Three-index conditions on a few orbitals: CNCHS, (10e, 9o)

The model geometry is planar Cs, with these bond lengths in Å: C1–S 1.61; C1–N 1.36; C2–N 1.18; C1–H 1.10. Angles: C1–N–C2 180°, S–C1–N 125°, H–C1–N 112°. H is the Coulomb Hamiltonian of 10 electrons in the 9 natural orbitals of a ¹A′ CASSCF/cc-pVDZ solution, with 13 inner orbitals (12 a′, 1 a″) kept full. This finite model is defined by its integrals in double precision, and its lower bounds say nothing about the continuum.

Orbitals (Cs labels; main atomic weights):
1 (a′): σ(C2–N); C2 2s 69%, N 2p 22%
2 (a′): σ(C2–N); C2 2p 59%, N 2p 15%
3 (a″): π(C–N); N 2p 65%, C2 2p 25%
4 (a′): in-plane π(C2–N); N 2p 67%, C2 2p 32%
5 (a″): π(C1–S); S 3p 57%, C1 2p 36%
6 (a″): π*(C1–S); C1 2p 47%, S 3p 42%
7 (a′): in-plane π*(C2–N); C2 2p 65%, N 2p 31%
8 (a″): π*(C2–N); C2 2p 58%, N 2p 32%
9 (a′): σ*(C2–N); C2 2p 38%, N 2s 28%, C2 2s 19%

The determinant Φ with occupations |222220000⟩ lies at −528.2339 hartree. E is H's lowest singlet eigenvalue, in millihartree (mEh) from there, and −E will be called the correlation energy. On which orbitals must T1 and T2′ be imposed to mend the DQG lower bound?

Energy bounds are rounded outwards (lower ones down, upper ones up). The gaps and percentages that follow come from the printed numbers.

⟨H⟩ is linear in the one- and two-electron density matrices (the moments), so its minimum under conditions that every state obeys is a lower bound, here certified in interval arithmetic. The minimizing moments are called the optimum. With annihilators a, occupations n = a†a and their total N, ⟨B†B⟩ ≥ 0 for any linear combination B of monomials aa (D), a†a† (Q) or a†a (G). For aaa (T1) or a†aa (T2), the three-electron terms cancel in ⟨B†B + BB†⟩ ≥ 0. T2′ is ⟨B†B + CC†⟩ ≥ 0, where C is of type a†aa and B adds single annihilators to it. The moments are spin-invariant, and obey the sum rules ⟨X(N − 10)⟩ = ⟨XS_z⟩ = 0 for X = 1 or a†a.

Full CI (2,676 ¹A′ functions) gives a state Ψ with the leading weights |222220000⟩ 0.888, |222202000⟩ 0.047, |221120110⟩ 0.012, |222020200⟩ 0.011, |220220020⟩ 0.0070, |212120101⟩ 0.0043 and occupations 1.988, 1.982, 1.956, 1.951, 1.889, 0.111, 0.055, 0.051, 0.018. Ψ proves E ≤ −142.943 and is numerically exact, so a lower bound's gap to that is its own slack. DQG gives E ≥ −161.04 in 0.8 s, a gap of 18.097 mEh, or 13% of the correlation energy.

Restricted to k orbitals, T1 and T2′ are matrices with one row for each operator, or k(2k² − k + 1) spin-adapted rows. The DQG optimum, with (uncertified) occupations 1.978, 1.971, 1.944, 1.938, 1.880, 0.146, 0.062, 0.061, 0.020, violates them by over 10⁻⁵ on 6 of the 36 pairs, 55 of the 84 triples and 121 of the 126 quadruples of orbitals. An eigenvalue is the least value of a condition's mean square over B with coefficients of norm 1. Each line below adds the conditions on one of the most violated sets to DQG, or on all sets of a size at once, as separate matrices.
orbitals | rows | lowest eigenvalue | E ≥ | DQG gap closed
{3,7} | 14 | −0.0015 | −161.04 | 0%
{4,7} | 14 | −0.0015 | −161.01 | 0.2%
{4,7,8} | 48 | −0.0063 | −160.69 | 1.9%
{5,6,8} | 48 | −0.0058 | −160.91 | 0.7%
{1,2,4} | 48 | −0.0048 | −160.88 | 0.9%
{3,5,6,8} | 116 | −0.013 | −158.97 | 11%
{1,2,4,8} | 116 | −0.0091 | −160.35 | 3.8%
{1,2,3,4} | 116 | −0.0082 | −160.61 | 2.4%
{1,2,3,7} | 116 | −0.0076 | −160.69 | 1.9%
all pairs | 504 | – | −160.99 | 0.3%
all triples | 4032 | – | −159.39 | 9.1%

Now grow the best of those quadruples, 3 [π(C–N)], 5 [π(C1–S)], 6 [π*(C1–S)] and 8 [π*(C2–N)], by adding each time the orbital that exposes the lowest eigenvalue. The DQG optimum violates T1 on the set. Take B₁ = a₅↑a₃↓a₃↑ and B₂ = a₆↓a₆↑a₅↑ (braces are anticommutators).
rounded mean of | Ψ | DQG
{B₁†, B₁} = n₃↑n₃↓n₅↑ + (1−n₃↑)(1−n₃↓)(1−n₅↑) = 1 − n₃↑ − n₃↓ − n₅↑ + n₃↑n₃↓ + n₃↑n₅↑ + n₃↓n₅↑ | 0.9147 | 0.9148
{B₂†, B₂} = n₅↑n₆↑n₆↓ + (1−n₅↑)(1−n₆↑)(1−n₆↓) | 0.0030 | 0.0013
{B₁†, B₂} = [n₅↑ + (1−n₅↑)]a†₃↑a†₃↓a₆↓a₆↑ = a†₃↑a†₃↓a₆↓a₆↑ | −0.0216 | −0.0530
In the last column the cross term's size exceeds the Cauchy–Schwarz limit √(0.9148×0.0013) = 0.0345. For B = B₁ + 12B₂, ⟨B†B + BB†⟩ = 0.9148 + 144×0.0013 − 24×0.0530 = −0.1700, against 0.8283 in Ψ.
The DQG optimum violates T2′ on the set. Take B₁ = a†₃↓a₈↑a₆↑ and B₂ = a†₆↓a₈↑a₃↑.
rounded mean of | Ψ | DQG
{B₁†, B₁} = (1−n₃↓)n₆↑n₈↑ + n₃↓(1−n₆↑)(1−n₈↑) = n₃↓ − n₃↓n₆↑ − n₃↓n₈↑ + n₆↑n₈↑ | 0.9118 | 0.9126
{B₂†, B₂} = n₃↑(1−n₆↓)n₈↑ + (1−n₃↑)n₆↓(1−n₈↑) | 0.0060 | −0.0002
{B₁†, B₂} = −[n₈↑ + (1−n₈↑)]a†₆↑a†₆↓a₃↓a₃↑ = −a†₆↑a†₆↓a₃↓a₃↑ | 0.0216 | 0.0530
The last column's −0.0002 for B₂ is already impossible, and the cross term makes it worse. For B = B₁ − 11B₂, ⟨B†B + BB†⟩ = 0.9126 − 121×0.0002 − 22×0.0530 = −0.2776, against 1.1626 in Ψ. With 116 rows on {3,5,6,8} (0.5 s), E ≥ −158.97: 11% of the DQG gap is closed.

Adding orbital 1, 2, 4, 7 or 9 would expose an eigenvalue of −0.0031, −0.0042, −0.0035, −0.0046 or −0.0035, so 7 [in-plane π*(C2–N)] is next. The previous optimum violates T2′ on the enlarged set. Take B₁ = a†₇↓a₆↑a₃↑, B₂ = a†₈↓a₇↑a₅↑, B₃ = a†₇↓a₈↑a₅↑ and B₄ = a†₇↓a₆↑a₅↑, with {B₁†, B₂} = 0.
rounded mean of | Ψ | optimum
{B₁†, B₁} = n₃↑n₆↑(1−n₇↓) + (1−n₃↑)(1−n₆↑)n₇↓ = n₇↓ + n₃↑n₆↑ − n₃↑n₇↓ − n₆↑n₇↓ | 0.05505 | 0.05482
{B₂†, B₂} = n₅↑n₇↑(1−n₈↓) + (1−n₅↑)(1−n₇↑)n₈↓ | 0.02204 | 0.02089
{B₃†, B₃} = n₅↑(1−n₇↓)n₈↑ + (1−n₅↑)n₇↓(1−n₈↑) | 0.01616 | 0.01178
{B₄†, B₄} = n₅↑n₆↑(1−n₇↓) + (1−n₅↑)(1−n₆↑)n₇↓ | 0.00381 | 0.00662
{B₁†, B₃} = [(1−n₇↓) + n₇↓]a†₃↑a†₆↑a₈↑a₅↑ = a†₃↑a†₆↑a₈↑a₅↑ | 0.00227 | 0.00354
{B₁†, B₄} = [n₆↑(1−n₇↓) − (1−n₆↑)n₇↓]a†₃↑a₅↑ = (n₆↑ − n₇↓)a†₃↑a₅↑ | −0.00755 | −0.00460
{B₂†, B₃} = −[n₅↑ + (1−n₅↑)]a†₇↑a†₇↓a₈↓a₈↑ = −a†₇↑a†₇↓a₈↓a₈↑ | −0.00467 | −0.00688
{B₂†, B₄} = −[n₅↑ + (1−n₅↑)]a†₇↑a†₇↓a₈↓a₆↑ = −a†₇↑a†₇↓a₈↓a₆↑ | −0.00162 | 0.00034
{B₃†, B₄} = [n₅↑(1−n₇↓) − (1−n₅↑)n₇↓]a†₈↑a₆↑ = (n₅↑ − n₇↓)a†₈↑a₆↑ | 0.00464 | 0.00749
For B = B₁ − 2B₂ − 5B₃ + 6B₄, the last column gives ⟨B†B + BB†⟩ = 0.05482 + 4×0.02089 + 25×0.01178 + 36×0.00662 − 10×0.00354 − 12×0.00460 − 20×0.00688 − 24×0.00034 − 60×0.00749 = −0.01456, against 0.23815 in Ψ. With 230 rows on {3,5,6,7,8} (0.7 s), E ≥ −158.68: 13% of the DQG gap is closed.

Adding orbital 1, 2, 4 or 9 would expose an eigenvalue of −0.0033, −0.0035, −0.0087 or −0.0044, so 4 [in-plane π(C2–N)] is next. The previous optimum violates T1 on the enlarged set. Take B₁ = a₇↑a₅↑a₄↑, B₂ = a₈↑a₅↑a₃↑ and B₃ = a₆↑a₅↑a₃↑.
rounded mean of | Ψ | optimum
{B₁†, B₁} = n₄↑n₅↑n₇↑ + (1−n₄↑)(1−n₅↑)(1−n₇↑) = 1 − n₄↑ − n₅↑ − n₇↑ + n₄↑n₅↑ + n₄↑n₇↑ + n₅↑n₇↑ | 0.0036 | 0.0031
{B₂†, B₂} = n₃↑n₅↑n₈↑ + (1−n₃↑)(1−n₅↑)(1−n₈↑) | 0.0038 | 0.0030
{B₃†, B₃} = n₃↑n₅↑n₆↑ + (1−n₃↑)(1−n₅↑)(1−n₆↑) | 0.0008 | 0.0028
{B₁†, B₂} = [n₅↑ + (1−n₅↑)]a†₄↑a†₇↑a₈↑a₃↑ = a†₄↑a†₇↑a₈↑a₃↑ | −0.0005 | −0.0011
{B₁†, B₃} = [n₅↑ + (1−n₅↑)]a†₄↑a†₇↑a₆↑a₃↑ = a†₄↑a†₇↑a₆↑a₃↑ | −0.0001 | 0.0027
{B₂†, B₃} = [n₃↑n₅↑ − (1−n₃↑)(1−n₅↑)]a†₈↑a₆↑ = −(1 − n₃↑ − n₅↑)a†₈↑a₆↑ | 0.0016 | 0.0028
For B = B₁ + B₂ − B₃, the last column gives ⟨B†B + BB†⟩ = 0.0031 + 0.0030 + 0.0028 − 2×0.0011 − 2×0.0027 − 2×0.0028 = −0.0043, against 0.0042 in Ψ.
The previous optimum violates T2′ on the enlarged set. Take B₁ = a†₈↓a₇↑a₄↓ and B₂ = a†₈↑a₇↑a₄↑.
rounded mean of | Ψ | optimum
{B₁†, B₁} = n₄↓n₇↑(1−n₈↓) + (1−n₄↓)(1−n₇↑)n₈↓ = n₈↓ + n₄↓n₇↑ − n₄↓n₈↓ − n₇↑n₈↓ | 0.0109 | 0.0071
{B₂†, B₂} = n₄↑n₇↑(1−n₈↑) + (1−n₄↑)(1−n₇↑)n₈↑ | 0.0044 | 0.0006
{B₁†, B₂} = −[n₇↑ + (1−n₇↑)]a†₄↓a†₈↑a₈↓a₄↑ = −a†₄↓a†₈↑a₈↓a₄↑ | −0.0020 | −0.0046
In the last column the cross term's size exceeds the Cauchy–Schwarz limit √(0.0071×0.0006) = 0.0021. For B = B₁ + 2B₂, ⟨B†B + BB†⟩ = 0.0071 + 4×0.0006 − 4×0.0046 = −0.0089, against 0.0205 in Ψ. With 402 rows on {3,4,5,6,7,8} (1.1 s), E ≥ −157.37: 20% of the DQG gap is closed.

Adding orbital 1, 2 or 9 would expose an eigenvalue of −0.0064, −0.0045 or −0.0040, so 1 [σ(C2–N)] is next. The previous optimum violates T1 on the enlarged set. Take B₁ = a₄↑a₃↑a₁↓ and B₂ = a₈↑a₇↑a₁↓.
rounded mean of | Ψ | optimum
{B₁†, B₁} = n₁↓n₃↑n₄↑ + (1−n₁↓)(1−n₃↑)(1−n₄↑) = 1 − n₁↓ − n₃↑ − n₄↑ + n₁↓n₃↑ + n₁↓n₄↑ + n₃↑n₄↑ | 0.9518 | 0.9484
{B₂†, B₂} = n₁↓n₇↑n₈↑ + (1−n₁↓)(1−n₇↑)(1−n₈↑) | 0.0047 | −0.0003
{B₁†, B₂} = [n₁↓ + (1−n₁↓)]a†₃↑a†₄↑a₈↑a₇↑ = a†₃↑a†₄↑a₈↑a₇↑ | 0.0446 | 0.0464
The last column's −0.0003 for B₂ is already impossible, and the cross term makes it worse. For B = B₁ − 13B₂, ⟨B†B + BB†⟩ = 0.9484 − 169×0.0003 − 26×0.0464 = −0.3087, against 0.5865 in Ψ.
The previous optimum violates T2′ on the enlarged set. Take B₁ = a†₇↓a₃↓a₁↑ and B₂ = a†₄↓a₈↓a₁↑.
rounded mean of | Ψ | optimum
{B₁†, B₁} = n₁↑n₃↓(1−n₇↓) + (1−n₁↑)(1−n₃↓)n₇↓ = n₇↓ + n₁↑n₃↓ − n₁↑n₇↓ − n₃↓n₇↓ | 0.9513 | 0.9490
{B₂†, B₂} = n₁↑(1−n₄↓)n₈↓ + (1−n₁↑)n₄↓(1−n₈↓) | 0.0067 | 0.0003
{B₁†, B₂} = [n₁↑ + (1−n₁↑)]a†₃↓a†₄↓a₈↓a₇↓ = a†₃↓a†₄↓a₈↓a₇↓ | 0.0446 | 0.0464
In the last column the cross term's size exceeds the Cauchy–Schwarz limit √(0.9490×0.0003) = 0.0169. For B = B₁ − 13B₂, ⟨B†B + BB†⟩ = 0.9490 + 169×0.0003 − 26×0.0464 = −0.2067, against 0.9240 in Ψ. With 644 rows on {1,3,4,5,6,7,8} (1.9 s), E ≥ −155.84: 29% of the DQG gap is closed.

Adding orbital 2 or 9 would expose an eigenvalue of −0.0078 or −0.0054, so 2 [σ(C2–N)] is next. With 968 rows on {1,2,3,4,5,6,7,8} (4.5 s), E ≥ −151.76: 51% of the DQG gap is closed.

Orbital 9 [σ*(C2–N)] comes last. With 1,386 rows on {1,2,3,4,5,6,7,8,9} (12 s), E ≥ −143.649: 96% of the DQG gap is closed, and 0.706 mEh (0.49% of the correlation energy) is left.

So 8 of the 9 orbitals, with 70% of the rows, bring 53% of what all 9 gain.